Bound states of a waveguide junction with four leads

← A · ↑ ·
· B C D →
· · ↓ · ·

The lettered columns are 2, 1 and 3 wide, and the rows, from the top, 3 and 2 high. Each arrow continues its row or column to infinity. With hard walls, bound the eigenvalues λₙ of −∇² below the continuum.

Bounds are rounded outwards (lower ones down, upper ones up).

The leads are 1, 2 and 3 wide, so the continuum's edge is π²/9 = 1.096623. Cutting off the leads and separating these pieces, with Neumann conditions on all sides that aren't entirely wall, can only lower any level that lies below the edge:

piece | size | hard on | levels/π²
A | 2×3 | right, top | (1/4)² + (1/6)² = 13/144; too high: (1/4)² + (1/2)² = 5/16
BC | 3×2 | left | (1/6)² + 0 = 1/36; too high: (1/2)² + 0 = 1/4
D | 3×2 | bottom | 0 + (1/4)² = 1/16; too high: (1/3)² + (1/4)² = 25/144

With three values below 1/9, at most three levels lie there. Hard walls around BCD give 5/18, too high to show binding.

Hersch's method gives each shared border its own number p, and adds p∫ψ² over that border to the energy on one side and −p∫ψ² on the other, which changes nothing in total. Each rectangle then separates into intervals with these Robin coefficients at their ends (∞ at walls, 0 at leads), and the lettered part's energy is at least the lowest rectangle's level. The table gives each interval's two coefficients and its ground state, with rounded constants and coordinates measured within the rectangle, and adds up the exact levels, each rounded down.

cell | x ends: ground state | y ends: ground state | level ≥
A | (0, ∞): cos(πx/4) | (−0.25, ∞): sin(0.282(3−y)) | 0.616 + 0.079 = 0.695
B | (∞, −0.59): sinh(0.374x) | (∞, 0.25): sin(0.918y) | −0.140 + 0.843 = 0.703
C | (0.59, −0.31): sin(0.298x + 0.47) | (0, ∞): cos(πy/4) | 0.088 + 0.616 = 0.704
D | (0.31, 0): cos(0.279(3−x)) | (∞, 0): sin(πy/4) | 0.077 + 0.616 = 0.693

The lowest is 0.693, which is below the edge and decides nothing.

Cut each lead off. A hard wall at the cut raises the levels. A Robin wall with the coefficient κ = √(t − ε), where t is that lead's threshold, can only lower any level that lies below the energy ε. With ε at the edge, finite elements (Lehmann–Goerisch from below, Ritz from above) bracket the count:

lead kept, in widths | Robin levels ≥ | hard levels ≤ | count | time
0 | 1.146 | 2.320 | 0 | 0.2 s
1/2 | 1.159 | 1.548 | 0 | 0.3 s
3/2 | 1.122 | 1.228 | 0 | 0.5 s

So no level lies below the edge.